Magnetization steps of spins 1/2 on a deltoidal icositetrahedron

All 26 sites have spin s = 1/2. H = Σ J Sᵢ·Sⱼ over 48 bonds:
J = 3 on the path 1–2–…–6, the path 8–9–…–14, 1–18, 1–25, 3–8, 5–16, 6–11, 9–21, 13–23, 14–19, 16–19, 18–19, 21–24, 23–24, 24–25
J = 1 on the path 14–15–…–18, 2–17, 2–20, 4–7, 4–17, 6–7, 6–15, 7–8, 7–10, 8–20, 10–22, 12–15, 12–22, 14–26, 18–26, 20–21, 20–25, 21–22, 22–23, 23–26, 25–26
Bound the lowest energy E(S) of each total spin. With M the total Sᶻ, which M are provably the ground state's in H − hM?

Bounds on E(S) are rounded outwards (lower ones down, upper ones up), and the largest ε is rounded up. Gaps, steps and percentages come from the printed numbers.

The polarized state has E(13) = 24×0.75 + 24×0.25 = 24. A magnon Σ uᵢS⁻ᵢ lowers this by ε if εuᵢ = Σⱼ J sⱼ(uᵢ − uⱼ). Here Σⱼ J sⱼ is 4.5 on {1,3,5,9,11,13,19,24}, 4 on {2,4,6,8,10,12,14,16,18,21,23,25} and 2 on {7,15,17,20,22,26}, which leads to ε(ε − 4)³(ε − 9/2)(ε² − 6ε + 15/2)²(ε² − (17/2)ε + 27/2)³(ε² − (21/2)ε + 39/2)(ε³ − (21/2)ε² + 25ε − 27/2)³ = 0. The largest ε is the top root of ε² − (21/2)ε + 39/2, just under 8.0895. Magnons are bosons whose hard cores and SᶻSᶻ repulsion (J > 0) only raise the energy, so E(13 − k) ≥ 24 − 8.0895k, and ε is the saturation field.

For S = 4, split H − (20/9)M into solvable pieces and their symmetry images, whose minima add up to a lower bound. S(A) sums the spins on the sites A, and a ⊗ b → c gives the sizes of two spins and of their sum. M′ is a piece's own M:
  (101/54) S₁·S(2,18,25) is least at 1/2 ⊗ 3/2 → 1: (101/54)×(−5/4) = −505/216 [8 images]
  (4/27) S₂·S(1,3) − (2/9)M′ is least at 1/2 ⊗ 1 → 1/2: (4/27)×(−1) − (2/9)×(1/2) = −7/27 [12 images]
  (1/54) S₂·S(1,17,20) − (1/27)M′ is least at 1/2 ⊗ 3/2 → 1: (1/54)×(−5/4) − (1/27)×1 = −13/216 [24 images]
  (13/27) S(1,17)·S(2,18) − (13/27)M′ is least at 1 ⊗ 1 → 0: (13/27)×(−2) − (13/27)×0 = −26/27 [24 images]
Bonds in several pieces get their full J: 101/54 + 2×13/27 + 4/27 + 1/54 = 3 on 1–2; 2×13/27 + 2×1/54 = 1 on 2–17 (and bonds equivalent by symmetry). The pieces' fields total 3×13/27 + 3×2/9 + 3×1/27 = 20/9 on 1, 3, 5, 9, 11, 13, 19, 24; 4×13/27 + 2/9 + 2×1/27 = 20/9 on 2, 4, 6, 8, 10, 12, 14, 16, 18, 21, 23, 25; 4×13/27 + 8×1/27 = 20/9 on 7, 15, 17, 20, 22, 26. The sum is −8×505/216 − 12×7/27 − 24×13/216 − 24×26/27 = −1252/27, so at M = S, E(S) ≥ −1252/27 + (20/9)S.

A moment bound minimizes ⟨H⟩ requiring only ⟨O†O⟩ ≥ 0 for spin polynomials O of a given degree, and that S² acts as S(S+1) in the moments used. From degree 2 it also uses two facts about a sector's lowest state: ⟨[H, Sᵢ·Sⱼ×Sₖ]⟩ = 0, and ⟨[O, [H, O]]⟩ ≥ 0 for O = Σ c Sᵢ·Sⱼ. At S = 4 the sizes are 17 (<0.1 s) and 1104 (9 s) moments. Certified bounds on E(S), with the pieces retuned for each S:
S | multiplets | magnons ≥ | pieces ≥ | degree 1 ≥ | degree 2 ≥ | trial ≤
12 | 25 | 15.910 | 15.642 | −31.908 | 15.910 | 15.911
11 | 299 | 7.821 | 7.285 | −38.452 | 7.870 | 8.100
10 | 2275 | −0.269 | −1.072 | −44.367 | 0.120 | 0.669
9 | 12,350 | −8.358 | −9.429 | −49.674 | −7.194 | −6.304
8 | 50,830 | −16.448 | −17.786 | −54.392 | −13.762 | −12.594
7 | 164,450 | −24.537 | −26.143 | −58.542 | −19.328 | −18.172
6 | 427,570 | −32.627 | −32.400 | −62.139 | −23.828 | −22.826
5 | 904,475 | −40.716 | −35.250 | −65.198 | −27.377 | −26.449
4 | 1,562,275 | −48.806 | −37.482 | −67.730 | −30.206 | −29.339
3 | 2,187,185 | −56.895 | −38.000 | −69.745 | −32.420 | −31.637
2 | 2,414,425 | −64.985 | −38.000 | −71.250 | −34.034 | −33.385
1 | 1,931,540 | −73.074 | −38.000 | −71.118 | −35.000 | −34.585
0 | 742,900 | −81.164 | −38.000 | −67.153 | −34.085 | −33.155

Relative to the spectrum's width, about 24 + 34.585 = 58.585, the worst gaps to the trial energies are 82% for magnons (at S = 0), 16% for pieces (at S = 6), 82% for degree 1 (at S = 12) and 2.0% for degree 2 (at S = 8).

M = S is lowest wherever its trial energy − hS is below the lower bound − hS′ of every other spin S′. That proves these steps below saturation:
  M = 1 between h = 0 and −34.034 + 34.585 = 0.551
  M = 12 between h = 15.911 − 7.87 = 8.041 and 24 − 15.911 = 8.089
The widest of these, at 1/13 of the full M, spans 6.8% of the saturation field. With the upper and lower bounds swapped, the same test shows that S = 0 is never lowest at any h ≥ 0. The table leaves M = 2, 3, 4, 5, 6, 7, 8, 9, 10 and 11 undecided. The graph is bipartite, so Lieb–Mattis gives S = 1 at h = 0 without any numerics.